Anticommuting sets for ten Majorana fermions with ten couplings

The γᵢ are Hermitian, with γᵢγⱼ + γⱼγᵢ = 2δᵢⱼ, and act on 32 states, of both fermion parities. A string is a Hermitian product such as iγ₁γ₂, and squares to 1. Enclose the lowest eigenvalue E₀ of
  (a) H = −2iγ₂γ₇ − iγ₃γ₁₀ + 2γ₁γ₃γ₅γ₆ + 2γ₂γ₅γ₆γ₇ − 2γ₂γ₅γ₇γ₈ − γ₂γ₅γ₇γ₁₀ − 2γ₃γ₄γ₅γ₈ + γ₃γ₅γ₈γ₉ + 2γ₃γ₇γ₈γ₁₀ + γ₄γ₅γ₇γ₁₀
  (b) H = 2iγ₂γ₇ − iγ₃γ₁₀ − γ₁γ₃γ₅γ₆ − 2γ₂γ₅γ₆γ₇ − 2γ₂γ₅γ₇γ₈ + 2γ₂γ₅γ₇γ₁₀ − γ₃γ₄γ₅γ₈ − γ₃γ₅γ₈γ₉ + 2γ₃γ₇γ₈γ₁₀ + 2γ₄γ₅γ₇γ₁₀

Bounds are rounded outwards (lower ones down, upper ones up). Percentages come from the rounded numbers as printed.

(a) Giving each term its own lowest eigenvalue, E₀ ≥ −16. These terms anticommute:
  iγ₂γ₇ with γ₃γ₇γ₈γ₁₀, γ₄γ₅γ₇γ₁₀
  iγ₃γ₁₀ with γ₁γ₃γ₅γ₆, γ₂γ₅γ₇γ₁₀, γ₃γ₄γ₅γ₈, γ₃γ₅γ₈γ₉, γ₄γ₅γ₇γ₁₀
  γ₁γ₃γ₅γ₆ with γ₂γ₅γ₇γ₈, γ₂γ₅γ₇γ₁₀, γ₃γ₇γ₈γ₁₀, γ₄γ₅γ₇γ₁₀
  γ₂γ₅γ₆γ₇ with γ₂γ₅γ₇γ₈, γ₂γ₅γ₇γ₁₀, γ₃γ₄γ₅γ₈, γ₃γ₅γ₈γ₉, γ₃γ₇γ₈γ₁₀
  γ₂γ₅γ₇γ₈ with γ₂γ₅γ₇γ₁₀
  γ₂γ₅γ₇γ₁₀ with γ₃γ₄γ₅γ₈, γ₃γ₅γ₈γ₉, γ₄γ₅γ₇γ₁₀
  γ₃γ₄γ₅γ₈ with γ₃γ₅γ₈γ₉
  γ₃γ₅γ₈γ₉ with γ₄γ₅γ₇γ₁₀
A sum Σ aP of mutually anticommuting strings squares to Σ a², so it is at least −√(Σ a²). Splitting the terms into such groups,
  2γ₁γ₃γ₅γ₆ − 2γ₂γ₅γ₇γ₈ ≥ −√(4 + 4) = −2√2
  −2iγ₂γ₇ + 2γ₃γ₇γ₈γ₁₀ ≥ −√(4 + 4) = −2√2
  2γ₂γ₅γ₆γ₇ − 2γ₃γ₄γ₅γ₈ + γ₃γ₅γ₈γ₉ − γ₂γ₅γ₇γ₁₀ ≥ −√(4 + 4 + 1 + 1) = −√10
  −iγ₃γ₁₀ + γ₄γ₅γ₇γ₁₀ ≥ −√(1 + 1) = −√2
and E₀ ≥ −5√2 − √10 ≥ −10.2334.

Putting a = ⟨P⟩ gives Σ⟨P⟩² ≤ 1 on any such set. These inequalities can be added with weights, even where the sets overlap. The weighted sets
  2 × {γ₁γ₃γ₅γ₆, γ₂γ₅γ₇γ₈, γ₂γ₅γ₇γ₁₀}
  1 × {γ₂γ₅γ₆γ₇, γ₂γ₅γ₇γ₈, γ₂γ₅γ₇γ₁₀}
  3 × {γ₂γ₅γ₆γ₇, γ₂γ₅γ₇γ₁₀, γ₃γ₄γ₅γ₈, γ₃γ₅γ₈γ₉}
  2 × {iγ₃γ₁₀, γ₁γ₃γ₅γ₆, γ₂γ₅γ₇γ₁₀, γ₄γ₅γ₇γ₁₀}
  3 × {iγ₂γ₇, γ₃γ₇γ₈γ₁₀}
add up to 3⟨iγ₂γ₇⟩² + 2⟨iγ₃γ₁₀⟩² + 4⟨γ₁γ₃γ₅γ₆⟩² + 4⟨γ₂γ₅γ₆γ₇⟩² + 3⟨γ₂γ₅γ₇γ₈⟩² + 8⟨γ₂γ₅γ₇γ₁₀⟩² + 3⟨γ₃γ₄γ₅γ₈⟩² + 3⟨γ₃γ₅γ₈γ₉⟩² + 3⟨γ₃γ₇γ₈γ₁₀⟩² + 2⟨γ₄γ₅γ₇γ₁₀⟩² ≤ 11. By Cauchy–Schwarz, with each squared coupling divided by its coefficient in that sum,
  ⟨H⟩² ≤ 11·(4/3 + 1/2 + 4/4 + 4/4 + 4/3 + 1/8 + 4/3 + 1/3 + 4/3 + 1/2) = 2321/24,
so E₀ ≥ −9.8341.

For an upper bound, start from the uniform mixture with iγ₃γ₄ = −1, iγ₂γ₇ = iγ₅γ₈ = 1. With c = cos θ and s = sin θ, U = exp(iθG/2) has U†PU = cP + i·sPG if P anticommutes with G. Apply U in turn for
  G = γ₂γ₃γ₈γ₁₀, c₁ = 3/5, s₁ = −4/5
  G = iγ₁γ₂γ₃γ₆γ₇γ₈, c₂ = 12/13, s₂ = 5/13
  G = iγ₂γ₃γ₄γ₆γ₇γ₈, c₃ = 12/13, s₃ = 5/13
  G = iγ₄γ₉, c₄ = 12/13, s₄ = −5/13
Only products of the fixed strings have nonzero means in the starting state, so ⟨iγ₂γ₇⟩ = c₁ = 3/5, ⟨iγ₃γ₁₀⟩ = ⟨γ₂γ₅γ₇γ₁₀⟩ = 0, ⟨γ₁γ₃γ₅γ₆⟩ = −s₂ = −5/13, ⟨γ₂γ₅γ₆γ₇⟩ = −s₃ = −5/13, ⟨γ₂γ₅γ₇γ₈⟩ = c₂c₃ = 144/169, ⟨γ₃γ₄γ₅γ₈⟩ = c₃c₄ = 144/169, ⟨γ₃γ₅γ₈γ₉⟩ = c₃s₄ = −60/169, ⟨γ₃γ₇γ₈γ₁₀⟩ = s₁c₂c₃ = −576/845, ⟨γ₄γ₅γ₇γ₁₀⟩ = s₁c₂c₄ = −576/845. This gives ⟨H⟩ = −2·(3/5) + 2·(−5/13) + 2·(−5/13) − 2·(144/169) − 2·(144/169) − 60/169 + 2·(−576/845) − 576/845 = −7222/845 ≤ −8.5467.

Hence −9.8341 ≤ E₀ ≤ −8.5467, a gap of 15% of the trial energy's depth below the spectrum's mean (at 0). Numerically (uncertified) E₀ ≈ −8.9769, so the lower bound has 67% of the slack.

(b) Term by term, E₀ ≥ −16. Grouping the terms,
  −γ₁γ₃γ₅γ₆ − iγ₃γ₁₀ + 2γ₄γ₅γ₇γ₁₀ ≥ −√(1 + 1 + 4) = −√6
  2iγ₂γ₇ + 2γ₃γ₇γ₈γ₁₀ ≥ −√(4 + 4) = −2√2
  −2γ₂γ₅γ₆γ₇ − 2γ₂γ₅γ₇γ₈ + 2γ₂γ₅γ₇γ₁₀ ≥ −√(4 + 4 + 4) = −2√3
  −γ₃γ₄γ₅γ₈ − γ₃γ₅γ₈γ₉ ≥ −√(1 + 1) = −√2
and E₀ ≥ −3√2 − 2√3 − √6 ≥ −10.1563.

The weighted sets
  4 × {γ₂γ₅γ₆γ₇, γ₂γ₅γ₇γ₈, γ₂γ₅γ₇γ₁₀}
  2 × {γ₂γ₅γ₆γ₇, γ₂γ₅γ₇γ₁₀, γ₃γ₄γ₅γ₈, γ₃γ₅γ₈γ₉}
  3 × {iγ₃γ₁₀, γ₁γ₃γ₅γ₆, γ₂γ₅γ₇γ₁₀, γ₄γ₅γ₇γ₁₀}
  1 × {iγ₃γ₁₀, γ₂γ₅γ₇γ₁₀, γ₃γ₅γ₈γ₉, γ₄γ₅γ₇γ₁₀}
  4 × {iγ₂γ₇, γ₃γ₇γ₈γ₁₀}
add up to 4⟨iγ₂γ₇⟩² + 4⟨iγ₃γ₁₀⟩² + 3⟨γ₁γ₃γ₅γ₆⟩² + 6⟨γ₂γ₅γ₆γ₇⟩² + 4⟨γ₂γ₅γ₇γ₈⟩² + 10⟨γ₂γ₅γ₇γ₁₀⟩² + 2⟨γ₃γ₄γ₅γ₈⟩² + 3⟨γ₃γ₅γ₈γ₉⟩² + 4⟨γ₃γ₇γ₈γ₁₀⟩² + 4⟨γ₄γ₅γ₇γ₁₀⟩² ≤ 14. By Cauchy–Schwarz,
  ⟨H⟩² ≤ 14·(4/4 + 1/4 + 1/3 + 4/6 + 4/4 + 4/10 + 1/2 + 1/3 + 4/4 + 4/4) = 2723/30,
so E₀ ≥ −9.5272.

For an upper bound, start from the uniform mixture with γ₂γ₅γ₇γ₈ = 1, γ₄γ₅γ₇γ₁₀ = γ₃γ₇γ₈γ₁₀ = −1. Apply U in turn for
  G = γ₂γ₄γ₅γ₁₀, c₁ = 15/17, s₁ = 8/17
  G = iγ₆γ₈, c₂ = 12/13, s₂ = 5/13
  G = iγ₈γ₁₀, c₃ = 12/13, s₃ = −5/13
Then ⟨iγ₂γ₇⟩ = −s₁ = −8/17, ⟨iγ₃γ₁₀⟩ = ⟨γ₁γ₃γ₅γ₆⟩ = ⟨γ₃γ₅γ₈γ₉⟩ = 0, ⟨γ₂γ₅γ₆γ₇⟩ = s₂ = 5/13, ⟨γ₂γ₅γ₇γ₈⟩ = ⟨γ₃γ₄γ₅γ₈⟩ = c₂c₃ = 144/169, ⟨γ₂γ₅γ₇γ₁₀⟩ = c₂s₃ = −60/169, ⟨γ₃γ₇γ₈γ₁₀⟩ = −c₁c₂ = −180/221, ⟨γ₄γ₅γ₇γ₁₀⟩ = −c₁c₃ = −180/221. This gives ⟨H⟩ = 2·(−8/17) − 2·(5/13) − 2·(144/169) + 2·(−60/169) − 144/169 + 2·(−180/221) + 2·(−180/221) ≤ −8.2345.

Hence −9.5272 ≤ E₀ ≤ −8.2345, a gap of 16% of the trial energy's depth below the spectrum's mean (at 0). Numerically E₀ ≈ −8.7477, so the lower bound has 60% of the slack.